Stretching zero-point energy of (E)-1,2-dibromoethylene

Consider the 5 bonds of (E)-1,2-dibromoethylene (SMILES Br/C=C/Br), leaving out all other motion: 1 and 2 are C–Br (1.895 Å, a = 1.63 Å⁻¹); 3 is C–C (1.332 Å, a = 1.87 Å⁻¹); 4 and 5 are C–H (1.091 Å, a = 1.92 Å⁻¹). With Δrᵢ a bond's extension and aᵢ its Morse parameter, let xᵢ = aᵢΔrᵢ ∈ ℝ, pᵢ = −i∂/∂xᵢ and yᵢ = 1 − exp(−xᵢ). Wilson's kinetic matrix and B3LYP/def2-SVP force constants, rounded and without couplings under 0.4%, give symmetric matrices g and f. In cm⁻¹, H = p·gp + y·fy, with

p·gp = 4.3(p₁² + p₂²) + 9.82p₃² + 66.8(p₄² + p₅²) − 4.5(p₁p₃ + p₂p₃) − 3.6(p₁p₄ + p₂p₅) − 5.6(p₃p₄ + p₃p₅),
y·fy = 29900(y₁² + y₂²) + 70500y₃² + 38900(y₄² + y₅²) + 500y₁y₂ + 6300(y₁y₃ + y₂y₃) + 690(y₁y₄ + y₂y₅).

Bound its lowest eigenvalue E. All claims are about this model, not about experiment.

Bounds, including any figure marked "at least", are rounded outwards (lower ones down, upper ones up); within lower bounds, ε and d·η/2 are rounded up, and the bonds' energies down. The percentages below come from the printed numbers.

Uncoupled, each bond would be a Morse oscillator with energy √(gᵢᵢfᵢᵢ) − gᵢᵢ/4, in all 2·357.492 + 829.597 + 2·1595.293 = 4735.167. Since |2gᵢⱼpᵢpⱼ| ≤ ε(gᵢᵢpᵢ² + gⱼⱼpⱼ²) for ε = |gᵢⱼ|/√(gᵢᵢgⱼⱼ), and likewise for f, paying for the cross terms leaves the shares (0.546, 0.546, 0.086, 0.783, 0.783) of the gᵢᵢ and (0.911, 0.911, 0.862, 0.989, 0.989) of the fᵢᵢ. So E ≥ 2·252.29 + 226.33 + 2·1405.46 = 3541.83, and with one quantum in bond 3 the next level is at least 3993.23.

Completing a square with any vector field F(x) gives p·gp ≥ div F − F·g⁻¹F. Take F = N(y − η) for a matrix N with diagonal d, so that div F = Σdᵢ(1 − yᵢ), and put η = f⁻¹d/2. What remains is a quadratic form, and

E ≥ tr N − d·η/2 whenever f − Nᵀg⁻¹N ⪰ 0.

For N = diag(212.8, 212.8, 481.6, 1472, 1472) that matrix has the pivots 17300, 17200, 34600, 2980, 9.25, and E ≥ 3851.2 − 29.21. The choice N = √(gf) makes the matrix vanish. Its trace is half the sum of the harmonic frequencies 607.6, 710.0, 1645.5, 3224.1, 3238.3, which before their rounding is at least 4712.77. It has d = (339.47, 339.47, 813.20, 1610.32, 1610.32) and η = (0.00484, 0.00484, 0.00534, 0.0207, 0.0207), whose unrounded values give d·η/2 ≤ 37.08.

From above, take the product of exp(−bᵢ(1 − mᵢ)xᵢ + bᵢyᵢ), with b = (83.39, 83.39, 84.73, 24.13, 24.13) and means ⟨y⟩ = m = (0.00514, 0.00514, 0.00544, 0.0207, 0.0207). Its energy is 2349.01 (kinetic) + 2349.21 (variances) + 37.52 (m·fm). Ritz's method multiplies it by polynomials in y. Each distance below is to the best opposite bound, 4675.69 or 4675.85, relative to the anharmonic correction 37.08.

method | bound | distance | time
N diagonal | ≥ 3821.99 | 2300% | 30 ms
N on bonds that meet (17 entries) | ≥ 4650.0 | 70% | 30 ms
N full (25 entries) | ≥ 4675.69 | 0.43% | 10 ms
degree 0 (1 function) | ≤ 4735.8 | 162% | 30 ms
degree 2 (21 functions) | ≤ 4679.5 | 10% | 30 ms
degree 4 (126 functions) | ≤ 4676.09 | 1.1% | 40 ms
degree 6 (462 functions) | ≤ 4675.87 | 0.49% | 50 ms
degree 8 (1287 functions) | ≤ 4675.85 | 0.43% | 70 ms

Temple's inequality cannot start, since 3993.23 is 683 below the trial energy. So 4675.69 ≤ E ≤ 4675.85 for (E)-1,2-dibromoethylene, and the uncoupled value is too high by at least 59.

Forcing some entries of N to zero, and maximizing its trace again, shows what the 5 kinds of pair with the largest |NᵢⱼNⱼᵢ| are worth; the loss is the fall in the lower bound. Couplings are relative to the geometric mean of the diagonal, and the correlation of the y's is the Ritz state's.

pairs | bonds | in g | in f | correlation | loss
(1,3) (2,3) | C–Br, C–C | −0.346 | 0.069 | −0.201 | 240
(3,4) (3,5) | C–C, C–H | −0.109 | 0 | −0.052 | 160
(1,4) (2,5) | C–Br, C–H | −0.106 | 0.010 | −0.050 | 140
(1,2) | C–Br, C–Br | 0 | 0.008 | −0.033 | 23
(1,5) (2,4) | C–Br, C–H | 0 | 0 | −0.004 | 4.1

For other masses, recalculate the full N, and the Ritz value at degree 8 with b and m adapted to the new g. A deuteron on bond 4 makes g₄₄ = 35.99 and 4249.54 ≤ E ≤ 4249.70.

Gaps and ratios use the printed bounds unless stated. Intermediate decimals and uncertified values are each rounded from full precision. The final lower bound is that of the full N, kept to eight decimals.